Ising model on the Shastry–Sutherland lattice, with J₁, J₂, J₃ and Y

The infinite Shastry–Sutherland lattice has sites (1,−2), (−2,−1), (2,1), (−1,2), repeated with periods (6,0) and (0,6), with metric R² = x² + y². Each site has a spin σ = ±1, and H = Σ J σᵢσⱼ + Σ Y σᵢσⱼσₖσₗ, counting each pair once, with couplings labelled by symmetry class. Y acts on every image of the square (1,−2), (−2,−1), (2,1), (−1,2) (1/2 per site).

class | R² | example | pairs per site
1 | 8 | (4,−1) to (2,1) | 1/2
2 | 10 | (2,1) to (−1,2) | 2
3 | 20 | (−2,−1) to (2,1) | 1

Bound the ground-state energy per site, E₀, for (J₁, J₂, J₃, Y) = (5, −3, 1, 2), (5, −4, 1, −1) and (4, −1, −2, 1).

With spatial averages C = ⟨σᵢσⱼ⟩ and U = ⟨σᵢσⱼσₖσₗ⟩, the energy per site is E = (1/2)J₁C₁ + 2J₂C₂ + J₃C₃ + (1/2)YU. An inequality that holds in every state of a small cluster can be averaged over all the cluster's symmetry images. That makes it a linear constraint on these moments in any configuration, periodic or not. Below, a, b, c, … are the values on a cluster's sites, in order, and brackets give the classes of their pairs. Each step adds a constraint that the last optimum violates, and minimizes E again. The steps were picked from a wider search, with the final certificate known.

For (5, −3, 1, 2), E = (5/2)C₁ − 6C₂ + C₃ + U. Term by term, E ≥ −21/2 at the moments (C₁, C₂, C₃, U) = (−1, 1, −1, −1).
On the triangle a (2,1), b (−1,2), c (1,4) [bc in class 1; ab, ac in 2], ⟨(b+c−a)²⟩ = 3 + 2C₁ − 4C₂ ≥ 1, as the sum is odd, so L₁ = 1 + C₁ − 2C₂ ≥ 0. It was −2 at the last optimum; now linear programming gives E ≥ −11/2 at (1, 1, −1, −1).
On the right triangle a (1,−2), b (2,1), c (−1,2) [ab, bc in 2; ac in 3], (a−b+c)² ≥ 1 gives L₂ = 1 − 2C₂ + C₃ ≥ 0. It was −2; now E ≥ −9/2 at (−1, 0, −1, −1).
On the square a (1,−2), b (−2,−1), c (2,1), d (−1,2) [ab, ac, bd, cd in 2; ad, bc in 3; abcd in U], ⟨(1−a)(1+b)(1+c)(1−d) + (1+a)(1−b)(1−c)(1+d)⟩ = 2 − 8C₂ + 4C₃ + 2U, so L₃ = 1 − 4C₂ + 2C₃ + U ≥ 0. It was −2; now E ≥ −7/2 at (−1, 0, 0, −1).
The certificate is E + 7/2 = 2L₁ + (1/2)L₃ + (1/2)(1 + C₁) + (1/2)(1 + U), in which no term is negative. From above, a search of periodic cells suggests σ = −1 only at (1,−2), (−2,−1), (4,−1), (−1,2), with periods (6,6), (6,−6) (8-site cell). Per cell 4 of 4, 8 of 16 and 4 of 8 pairs are antiparallel, which matches the optimum, so E₀ = −7/2.
Relative to the ordering energy (a uniformly random configuration’s energy minus this one’s), 7/2, the gap went 200%, 57%, 29%, 0, and dropping one constraint reopens it to 86% (L₁) or 29% (L₃). For general couplings the multipliers are −J₂ − J₃ on L₁, J₃/2 on L₃, (J₁ + 2J₂ + 2J₃)/2 on (1 + C₁) and (Y − J₃)/2 on (1 + U). Varying J₂ alone, the proof holds for −7/2 ≤ J₂ ≤ −1.

For (5, −4, 1, −1), E = (5/2)C₁ − 8C₂ + C₃ − (1/2)U. With L₁ to L₃, E ≥ −5 at (1, 1, 1, 1).
The certificate is E + 5 = (5/2)L₁ + L₂ + (1 − C₂) + (1/2)(1 − U). Take σ = +1 everywhere. Per cell 0 of 2, 0 of 8 and 0 of 4 pairs are antiparallel, which matches the optimum, so E₀ = −5.
Relative to the ordering energy, 5, dropping one constraint reopens the gap to 100% (L₁). Dropping just L₂ costs nothing. As C₃ = 1 + L₂ − 2(1 − C₂), and C₃ ≤ 1 always, any configuration within ε of E₀ has 1 − 2ε ≤ C₃ ≤ 1.

For (4, −1, −2, 1), E = 2C₁ − 2C₂ − 2C₃ + (1/2)U. With L₁ to L₃, E ≥ −9/2 at (−1, 0, 1, −1).
On the square a (1,−2), b (−2,−1), c (2,1), d (−1,2), add these lines, whose means follow the arrows:
  −(ad + bc) → −2C₃
  abcd → U
Over 2⁴ states the least sum is −1, so L₄ = 1 − 2C₃ + U ≥ 0. It was −2; now E ≥ −7/2 at (−1, 0, 1, 1).
The certificate is E + 7/2 = L₁ + (1/2)L₄ + (1 + C₁) + (1 − C₃). Take σ = −1 only where 3x + y ≡ 1, 11 mod 12 (8-site cell). Per cell 4 of 4, 8 of 16 and 0 of 8 pairs are antiparallel, which matches the optimum, so E₀ = −7/2.
Relative to the ordering energy, 7/2, the gap went 29%, 0, and dropping one constraint reopens it to 57% (L₁) or 29% (L₄). The simpler choice of σ = +1 everywhere has moments (1, 1, 1, 1), so the certificate's nonzero term is 1 + C₁ = 2, and it lies 2 above the lower bound.

The searches whose results were kept took 0.4 s.